Proving the ground-state spin of a six-site cluster with nine bonds as the repulsion varies

The six sites have one orbital each, and the nine bonds are 1–2–3–4–5, 1–4, 2–4, 2–5, 2–6 and 4–6. The Hamiltonian is H = −Σ tᵢⱼhᵢⱼ + U Σ nᵢ↑nᵢ↓, where hᵢⱼ = Σσ (c†ᵢσ cⱼσ + h.c.) hops along a bond. The hopping tᵢⱼ is 1.5 on 1–2, 1–4, 2–3, 2–5, 2–6, 3–4, 4–5 and 4–6, and 1 on the other bond.

E(S) is the finite model's lowest energy with six electrons and total spin S. Which spin is lowest at each point of 1 ≤ U ≤ 3?

Lower bounds are rounded down, intervals where the spin is proved are rounded inwards, and those that contain a crossing outwards. Percentages come from the printed intervals.

The one-electron levels are −4.772, 0 (three times), 1 and 3.772, so six free electrons leave an open shell, with four in the three orbitals at 0. Values on a grid prove nothing in between, but each E is a minimum of functions linear in U, and so is concave. It therefore lies above the chord through any two lower bounds, between their points, and below the straight line ⟨H(U)⟩ of any one trial state, whose slope is that state's number of doubly occupied sites. The lower bounds below come from verified Cholesky factorizations (the numbers of multiplets are 175 for S = 0 and 189 for S = 1; 0.1 s in all), and the lines from the lowest state at each point, rounded upwards.

U | E(0) ≥ | line above E(0) | E(1) ≥ | line above E(1) | other spins ≥
1 | −8.2185 | −9.4755 + 1.2572U | −8.1935 | −9.4959 + 1.3025U | −7.7457
1.5 | −7.6064 | −9.393 + 1.1912U | −7.5554 | −9.429 + 1.2492U | −7.3602
1.8 | −7.2550 | −9.328 + 1.1518U | −7.2130 | −8.4154 + 0.6681U | −7.1338
1.89 | −7.1519 | −9.3061 + 1.1399U | −7.1532 | −8.403 + 0.6614U | −7.0667
3 | −5.9693 | −8.9366 + 0.9892U | −6.4634 | −8.2119 + 0.5829U | −6.2694

The lines above E(1) from U = 1.89 and 3 meet at U ≈ 2.4344, at a height of −6.7929. The nearest rival chord, under the other spins, is at −6.6757 there and clears both ends too, so S = 1 on that whole interval. Between U = 1.8 and 1.89, the chord under E(1) minus the line −9.328 + 1.1518U above E(0) goes from 0.04176 to −0.002102, which gives S = 0 from 1.8 up to 1.885. Between U = 3 and 1.89, the chord under E(0) minus the line −8.2119 + 0.5829U above E(1) goes from 0.4939 to −0.041681, which gives S = 1 from 3 down to 1.977. The points were chosen one at a time, each near the middle of a long stretch that was still open. Using every interval's chords and the lines from its two ends, they decide this much:

point added | proved | share of the range left open
1 and 3 | S = 0 on (1, 1.06); S = 1 on (2.09, 3) | 52%
1.5 | S = 0 on (1, 1.6); S = 1 on (2.03, 3) | 22%
1.8 | S = 0 on (1, 1.879); S = 1 on (1.905, 3) | 1.3%
1.89 | S = 0 on (1, 1.8868); S = 1 on (1.8879, 3) | 0.055%

The singlet and the triplet cross somewhere in 1.8868 ≤ U ≤ 1.8879. At U = 1.89 their lines' slopes are 1.1399 and 0.6614, so raising U favours the triplet.